Closed-form bounds for a C₂₃H₁₇ radical with four hexagons in the Hubbard model

The molecule is C₂₃H₁₇, with the SMILES [CH2]c1cc2ccccc2c2cc(C=Cc3ccccc3)ccc12. Its 23 carbons, numbered in that order, have one π orbital each, and the 26 bonds are 1–2–…–20, 21–22–23, 2–23, 4–9, 10–23, 12–21 and 15–20. The Hamiltonian is H = −t Σ hᵢⱼ + U Σ nᵢ↑nᵢ↓, where hᵢⱼ = Σσ (c†ᵢσ cⱼσ + h.c.) hops along a bond. Here t = 1 and U = 1, so energies are in units of t.

We bracket E₀, the lowest energy of this finite lattice model with 23 π electrons, from the bond graph and its spectrum. Working figures are rounded, while bounds come from interval arithmetic.

Bounds are rounded outwards (lower ones down, upper ones up), and working figures to the nearest. Gaps and percentages come from the printed bounds, and a percentage after “at least” is rounded down.

The graph is bipartite, with the 12 atoms 1, 3, 5, 7, 9, 11, 13, 15, 17, 19, 21 and 23 on one sublattice and 11 on the other, so by Lieb's theorem the ground state has spin 1/2. Its adjacency matrix A has one zero eigenvalue, and the others are ±x, where y = x² solves y¹¹ − 26y¹⁰ + 289y⁹ − … − 224 = 0. So x = 2.4827, 2.1707, 2.0085, 1.7728, 1.4665, 1.2993, 1.1968, 1, 0.9213, 0.7725 and 0.4806. Dropping the repulsion gives E₀ ≥ −2Σx ≥ −31.144.

Langer and Mattis's bound splits H − 5.75 by spin, into two copies of Tσ + 0.25Σsᵢ(nᵢσ − ½), where Tσ is one spin's hopping and sᵢ = 2nᵢ,−σ − 1 = ±1 is conserved. With s the diagonal matrix of those signs, each is at least −½tr√(A² + 0.0625 − 0.25(As + sA)). Changing sign on one sublattice reverses only the last term, so by concavity it can be dropped:
E₀ ≥ 5.75 − tr√(A² + 0.0625) ≈ 5.75 − 2(2.4953 + 2.1850 + 2.0240 + 1.7903 + 1.4877 + 1.3231 + 1.2226 + 1.0308 + 0.9546 + 0.8119 + 0.5417) − 0.25 = −26.2340, and the certified bound is E₀ ≥ −26.235.

Counting closed walks avoids the eigenvalues. From tr A² = 52, Jensen's inequality gives E₀ ≥ 5.75 − 23√(52/23 + 0.0625) ≥ −29.308. The graph has 26 bonds, 36 two-bond paths, 49 three-bond paths, seven three-armed stars and four 6-cycles, so tr A⁴ = 2×26 + 4×36 = 196 and tr A⁶ = 2×26 + 12×36 + 6×49 + 12×7 + 12×4 = 910. The Gauss rule with these moments of y = x² has nodes at the roots of 902y² − 5369y + 4452, 0.9958 and 4.9565, with weights 15.6537 and 7.3463. It can only overestimate √(y + 0.0625), whose fourth derivative is negative, so E₀ ≥ −26.812, which recovers 81% of the 3.073 that Jensen lost.

For upper bounds, let the two spins fill the negative levels of −A with opposite staggered potentials ±Δ. At Δ = 0.05, with ω = √(x² + Δ²), each eigenvalue ±x contributes −x²/ω to the hopping energy and Δ/ω to the total staggered moment.

x | eigenvalues | ω | x²/ω | Δ/ω
2.4827 | 2 | 2.4832 | 2.4822 | 0.0201
2.1707 | 2 | 2.1713 | 2.1701 | 0.0230
2.0085 | 2 | 2.0091 | 2.0079 | 0.0249
1.7728 | 2 | 1.7735 | 1.7721 | 0.0282
1.4665 | 2 | 1.4674 | 1.4656 | 0.0341
1.2993 | 2 | 1.3003 | 1.2983 | 0.0385
1.1968 | 2 | 1.1978 | 1.1958 | 0.0417
1.0000 | 2 | 1.0012 | 0.9988 | 0.0499
0.9213 | 2 | 0.9227 | 0.9199 | 0.0542
0.7725 | 2 | 0.7741 | 0.7709 | 0.0646
0.4806 | 2 | 0.4832 | 0.4780 | 0.1035
0.0000 | 1 | 0.0500 | 0.0000 | 1.0000

The hopping energy is −31.1192, and the moment per atom is m = 0.08545. Each atom's double occupancy is (1 − mᵢ²)/4, and uneven moments only lower the total, so this spin-density wave's repulsion is at most 5.75(1 − m²) ≈ 5.7080, and E₀ ≤ −25.411. A self-consistent unrestricted determinant reaches −25.485, with |n↑ − n↓| = 0.57 (1), 0.32 (3), 0.08 (5, 7, 9), 0.07 (2), 0.03 (4, 23), 0.02 (6, 8, 10, 11, 21, 22), 0.01 (12, 13, 14), 0.003 (16, 20), 0.002 (18), 0.001 (15) and 0.0007 (17, 19) on the atoms in brackets.

A product of singlets puts the six-electron ground state on the hexagons {4, 5, 6, 7, 8, 9}, {10, 11, 12, 21, 22, 23} and {15, 16, 17, 18, 19, 20} (at most −6.6011 each) and the two-electron one on 2–3 and 13–14 (0.5 − √4.25 = −1.5616 each), and leaves one electron on atom 1. The other six bonds average to zero, so E₀ ≤ −22.926.

With the unrestricted determinant, −26.235 ≤ E₀ ≤ −25.485, a gap of 2.9% of that state's binding energy from separate atoms. A matrix-product state of bond dimension 200 reaches −25.848, so at least 48% of that gap is on the upper side. The ground state is also a trial state at any other U′, with energy E₀ + (U′ − 1)D, where D = Σ⟨nᵢ↑nᵢ↓⟩. Langer and Mattis's bound is −31.144 at U′ = 0 and −22.381 at U′ = 2, so (−22.381 + 25.848)/1 ≤ D ≤ (−25.848 + 31.144)/1. The mean double occupancy D/23 therefore lies between 0.150 and 0.231.